A four-state model of the occupation of 4a″ in cis-HSNO, bounded by hand

HSNO is a chain H–S–N–O with dihedral angle τ (0° is cis), with z pointing from S to N and H in the yz plane on the +y side. It has S–H = 1.36 Å, S–N = 1.89 Å, O–N = 1.17 Å, ∠HSN = 96°, ∠ONS = 116° and τ = 0°. Take the Coulomb Hamiltonian Ĥ of 18 electrons (14 more are frozen) in 11 orbitals: 7a′² 8a′² 9a′² 10a′² 11a′² 2a″² 12a′² 3a″² 13a′² of Hartree–Fock (RHF) in cc-pVDZ, and the lowest 2 of the 4 virtual combinations closest to the STO-3G space. A is the occupation of 4a″, the number of electrons in that orbital.

Keep only the RHF determinant Φ and the normalized parts 2a″² → 4a″² of ĤΦ, 13a′² → 14a′² of ĤΦ and 3a″ 13a′ → 4a″ 14a′ of ĤΦ. In that order, rounding defines a finite model. With rows separated by semicolons, the energy above Φ's, in 0.01 Eh, is
H = [0, 18, 9, 7; 18, 85, 0, 0; 9, 0, 71, 7; 7, 0, 7, 65],
and A = 0.1B, with
B = [0, 0, 0, 0; 0, 20, 0, 0; 0, 0, 0, 0; 0, 0, 0, 10].
Enclose ⟨B⟩ in the lowest eigenvector ψ of H, whose eigenvalue is E₀. Bounds are rounded outwards.

The bounds on s² and 2sΔ, and the second proof's energy U, are rounded up before they are used. Widths and the percentage come from the printed numbers.

Without its first row and column, H has Gershgorin discs that start at 85, 71 − 7 = 64 and 65 − 7 = 58. By interlacing, its second eigenvalue is at least β = 58. The discs of B give 0 ≤ B ≤ 20. A trial vector with mean energy U and variance σ² is within an angle of ψ whose sine s obeys s² ≤ σ²/(σ² + (β − U)²). If B has mean b and variance Δ² in it, splitting ψ along and across it gives b − 2sΔ − s²(b − 0) ≤ ⟨B⟩ ≤ b + 2sΔ + s²(20 − b).

Φ itself has U = b = 0, σ² = 18² + 9² + 7² = 454 and Δ² = 0. So s² ≤ 454/(454 + 58²) ≈ 0.119, 2sΔ ≤ 0, and ⟨B⟩ lies in [0.0, 2.4].

First-order perturbation theory gives (1, −18/85, −9/71, −7/65), and 20 times that rounds to v = (20, −4, −3, −2). Then v·v = 429, Hv = (−113, 20, −47, −11) and Bv = (0, −80, 0, −20), so U = −2177/429 ≈ −5.0746, σ² = 15499/429 − U² ≈ 10.377, b = 360/429 ≈ 0.839 and Δ² = 6800/429 − b² ≈ 15.15. So s² ≤ 10.377/(10.377 + 63.075²) ≈ 0.00261, 2sΔ ≤ 0.398, and ⟨B⟩ lies in [0.43, 1.29].

Correcting each entry but the first by its residual over H_ii − U gives (20, −4 + 0.3/90.1, −3 + 62.2/76.1, −2 + 21.1/70.1), and 5 times that rounds to v = (100, −20, −11, −8). Then v·v = 10585, Hv = (−515, 100, 63, 103) and Bv = (0, −400, 0, −80), so U = −55017/10585 ≈ −5.197638, σ² = 289803/10585 − U² ≈ 0.36321, b = 8640/10585 ≈ 0.816 and Δ² = 166400/10585 − b² ≈ 15.05. So s² ≤ 0.36321/(0.36321 + 63.198²) ≈ 9.10×10⁻⁵, 2sΔ ≤ 0.0741, and ⟨B⟩ lies in [0.74, 0.90].

A second proof needs no gap. If H + λB − L is positive, its mean in ψ gives λ⟨B⟩ ≥ L − E₀ ≥ L − U, with U = −5.1976 from the last v. Each L is just under the lowest eigenvalue of H + λB, found numerically, at the best of 12 round λ of each sign. For λ = 0.2 and L = −5.0439 that matrix is [5.0439, 18, 9, 7; 18, 94.0439, 0, 0; 9, 0, 76.0439, 7; 7, 0, 7, 72.0439]. Eliminating from the last row up, exactly but shown rounded, leaves [4.36376, 18, 8.31986; 18, 94.0439, 0; 8.31986, 0, 75.36376], then [3.44528, 18; 18, 94.0439], and finally 3.44528 − 18²/94.0439 ≈ 8×10⁻⁵. All pivots are positive, so ⟨B⟩ ≥ (−5.0439 + 5.1976)/0.2 = 0.7685.

For λ = −0.2 and L = −5.3747 that matrix is [5.3747, 18, 9, 7; 18, 86.3747, 0, 0; 9, 0, 76.3747, 7; 7, 0, 7, 68.3747]. Eliminating from the last row up, exactly but shown rounded, leaves [4.65806, 18, 8.28336; 18, 86.3747, 0; 8.28336, 0, 75.65806], then [3.75116, 18; 18, 86.3747], and finally 3.75116 − 18²/86.3747 ≈ 7×10⁻⁵. All pivots are positive, so ⟨B⟩ ≤ (−5.3747 + 5.1976)/(−0.2) = 0.8855.

The second proof's interval is 1.4 times narrower than the first proof's best. Together they put ⟨B⟩ in [0.7685, 0.8855], and this model's ⟨A⟩ in [0.07685, 0.08855]. Diagonalization (uncertified) gives E₀ = −5.2027, a second eigenvalue of 60.4 against β = 58, and ⟨B⟩ = 0.826, of whose size the width is 14%. With all ¹A′ states of these orbitals, ⟨A⟩ would be 0.11; the bounds cover neither the truncation nor the rounding.